Temple and Schur bounds for Fe₃Mn as a centred triangle

Site 1 is Mn³⁺ (s = 2); sites 2, 3, 4 are Fe³⁺ (s = 5/2). H = Σ J Sᵢ·Sⱼ over 6 bonds (model values, cm⁻¹):
J = 10 on 1–2, 1–3, 1–4, 2–4
J = 9 on 2–3
J = 8 on 3–4
Bound E(S), the lowest energy of total spin S, and find the ground state's spin.

Bounds are rounded outwards (lower ones down, upper ones up), and the squared elements w and the terms of Schur's sum are rounded up. Errors and differences come from the printed numbers.

With S(…) summing spins, H is H₀ = 8 S₃·S₄ + 10 S₁·S(3,4) + 10 S(1,3,4)·S₂ plus V = −S₂·S₃. If S(3,4) and S(1,3,4) have spins a and b, H₀ has Kambe's levels ε = −a(a+1) + 5 S(S+1) − 143.75. Also −S₂·S₃ ≥ −(5/2)×(5/2) = −6.25.

By Weyl, a sector's nth level is at least its nth ε − 6.25; ρ is this bound for n = 2. Its first Kambe state has ⟨H⟩ = η ≥ E, where each bond of V adds J × projection factors × the dot product of the groups it joins. V's squared elements w to other states follow from 6j symbols, and only nonzero ones are listed. Temple gives E ≥ η − Σw/(ρ − η) if η < ρ. The Schur complement gives E ≥ L if L < ρ and Σ w/(ε − 6.25 − L) ≤ η − L.

S = 1/2, 10 multiplets: (a, b) = (5, 3) at ε = −170, (4, 2) at −160, (4, 3) at −160, (3, 2) at −152, …
  η = −170 − 1×(3/4)×(−10) = −162.5, and ρ = −166.25.
  To (4, 2) at −160: w < 0.6366
  To (4, 3) at −160: w < 1.274
  Temple fails, as η ≥ ρ.
  Schur: L = −166.705 works, as 0.6366/0.455 + 1.274/0.455 ≤ 1.3992 + 2.8 = 4.1992 ≤ 4.205.

S = 3/2, 17 multiplets: (a, b) = (5, 3) at ε = −155, (5, 4) at −155, (4, 2) at −145, (4, 3) at −145, …
  η = −155 − 1×(3/4)×(−17/2) = −148.625. The lowest ε is degenerate, so Weyl's E ≥ −161.25 stands.

Diagonalization certifies −162.76242 ≤ E(1/2) ≤ −162.76241. Errors from that upper end, relative to η − E ≈ −162.5 + 162.76241 = 0.26241, with Schur and Ritz keeping the lowest Kambe states exactly:
  Weyl: ≥ −176.25 (5140%)
  1 state: ≥ −166.705 (1502%), ≤ −162.5 (100%)
  3 states: ≥ −162.799 (14%), ≤ −162.746 (6.3%)
  5 states: ≥ −162.76301 (0.23%), ≤ −162.76159 (0.31%)
  9 states: ≥ −162.76243 (<0.01%), ≤ −162.76241 (<0.01%)
Second-order perturbation theory, −162.5 − 0.6366/10 − 1.274/10 ≈ −162.691, is too high by 27% of η − E.

For other spins Weyl gives E(5/2) ≥ −136.25 from (5, 3), E(7/2) ≥ −101.25 from (5, 3), E(9/2) ≥ −56.25 from (5, 3), and no less for the rest. So S = 1/2 is lowest, by between −161.25 + 162.76241 = 1.51241 and −148.625 + 162.76242 = 14.13742 cm⁻¹.